The magnetization curve of the spin-(1, ½, ½, 1) Heisenberg chain of linked three-pointed stars

Each cell n ∈ ℤ has spins aₙ, bₙ, cₙ and dₙ of lengths 1, ½, ½ and 1 (ħ = 1), and

H = H₀ − h Sᶻ_total, with H₀ = Σₙ [aₙ·bₙ + bₙ·cₙ + bₙ·dₙ + 0.5 dₙ·aₙ₊₁].

Bound M, the ground state's Sᶻ per cell, for h ≥ 0.

Bounds on energies, M and h are rounded outwards (lower ones down, upper ones up). Widths come from the printed bounds.

Let e(h) be the ground-state energy per cell. At h = 2.5, the translates of

K = 0.25 a₁·b₁ + 0.75 a₂·b₂ + b₁·c₁ + b₁·d₁ + 0.5 d₁·a₂ − 0.25 aᶻ₁ − 2.25 aᶻ₂ − 1.75 bᶻ₁ − 0.75 bᶻ₂ − 2.5 cᶻ₁ − 2.5 dᶻ₁

add up to H. The lowest sectors of K begin at −6.064 for total Sᶻ = 3/2 (35 states), −6.369 for 5/2 (18), −6.195 for 7/2 (6) and −5.75 for 9/2 (1). So e(2.5) ≥ −6.369.

Below, L ≤ e comes in the same way from clusters of up to nine spins, with optimized weights. These are separate certificates, which are not printed, and L(2.5) = −6.3416 improves on the bound from K. A matrix-product state with ⟨H₀⟩ ≤ ε and magnetization m (both rounded safely) gives e ≤ U = ε − hm, rounded up. Reversing all spins shows that M ≥ 0 for h > 0. A ground state at h is a trial state at h′, so (h′ − h)M ≤ U(h) − L(h′), and the best h′ on each side gives the last column. A cluster certificate proves M = 3 for h > 3.187.

h | ε | m | U | L | proved M
0 | −2.4575 | 0 | −2.4575 | −2.493 | within ±0.35
0.25 | −2.3858 | 0.4776 | −2.5052 | −2.545 | 0.04 to 0.85
0.5 | −2.215 | 0.933 | −2.6815 | −2.716 | 0.54 to 1.22
0.75 | −1.9819 | 1.2924 | −2.9512 | −2.986 | 0.94 to 1.62
1 | −1.463 | 1.8788 | −3.3418 | −3.355 | 1.42 to 2.00
1.25 | −1.3406 | 2 | −3.8406 | −3.8446 | 1.942 to 2.001
1.5 | −1.3406 | 2 | −4.3406 | −4.3424 | 1.984 to 2.001
1.75 | −1.34064 | 2 | −4.84064 | −4.84153 | 1.9929 to 2.0013
2 | −1.34064 | 2 | −5.34064 | −5.34139 | 1.9964 to 2.0020
2.25 | −1.34064 | 2 | −5.84064 | −5.84142 | 1.9982 to 2.0032
2.5 | −1.34064 | 2 | −6.34064 | −6.3416 | 1.9988 to 2.0063
2.75 | −1.3406 | 2 | −6.8406 | −6.8422 | 1.999 to 2.019
3 | −0.8867 | 2.1517 | −7.3418 | −7.3453 | 2.00 to 2.64
3.25 | 1.75 | 3 | −8 | −8 | 3

The trial energy −1.34064 − 2h exceeds L(1.25) by at most 0.00396 and L(2.75) by at most 0.00156, so 2 − 0.00396/(h − 1.25) ≤ M ≤ 2 + 0.00156/(2.75 − h) in between. For 1.625 ≤ h ≤ 2.375, this keeps M within 1.989 to 2.005, where 2 is 2/3 of saturation. The trial state at h = 1.75 has, averaged over n, ⟨aᶻₙ⟩ = 0.903, ⟨bᶻₙ⟩ = −0.277, ⟨cᶻₙ⟩ = 0.471, ⟨dᶻₙ⟩ = 0.903, ⟨aₙ·bₙ⟩ = −0.705, ⟨bₙ·cₙ⟩ = −0.304, ⟨bₙ·dₙ⟩ = −0.705 and ⟨dₙ·aₙ₊₁⟩ = 0.747.

At h = 2, the rows 1.5 and 2.5 give (−4.3424 + 5.34064)/0.5 ≤ M ≤ (−5.34064 + 6.3416)/0.5. That interval depends on the cluster (a run of sites in the order a₁, b₁, c₁, d₁, a₂, …) as follows. The row a₁…b₂ beats the −6.369 of K on the same cluster, because K has simple weights in place of the optimal ones.

best of up to three clusters of each length, by the sum of both L | L(1.5) | L(2.5) | M(2) | width, as a part of saturation | time
a₁…a₂ | −4.359 | −6.373 | 1.96 to 2.07 | 3.7% | 0.09 s
a₁…b₂ | −4.357 | −6.3452 | 1.967 to 2.010 | 1.4% | 0.2 s
c₁…a₃ | −4.3457 | −6.352 | 1.989 to 2.023 | 1.1% | 0.2 s
b₁…a₃ | −4.3455 | −6.3439 | 1.990 to 2.007 | 0.57% | 0.4 s
first table (up to 9 spins) | −4.3424 | −6.3416 | 1.9964 to 2.0020 | 0.19% | 1 s

The rounded table can't prove an exactly flat plateau, but it limits how wide one can be. A state of magnetization M has ⟨H₀⟩ ≥ L + hM for every row of the first table. To be a ground state it must lie at or below every trial energy, which is possible only between the fields listed here for chosen values of M.

M | ⟨H₀⟩ ≥ | lowest h | highest h
0 | −2.493 | 0 | (−2.3858 + 2.493)/0.4776 ≤ 0.23
1 | −2.216 | (−2.216 + 2.3858)/(1 − 0.4776) ≥ 0.32 | (−1.9819 + 2.216)/(1.2924 − 1) ≤ 0.81
2 | −1.34139 | (−1.34139 + 1.463)/(2 − 1.8788) ≥ 1.00 | (−0.8867 + 1.34139)/(2.1517 − 2) ≤ 3.00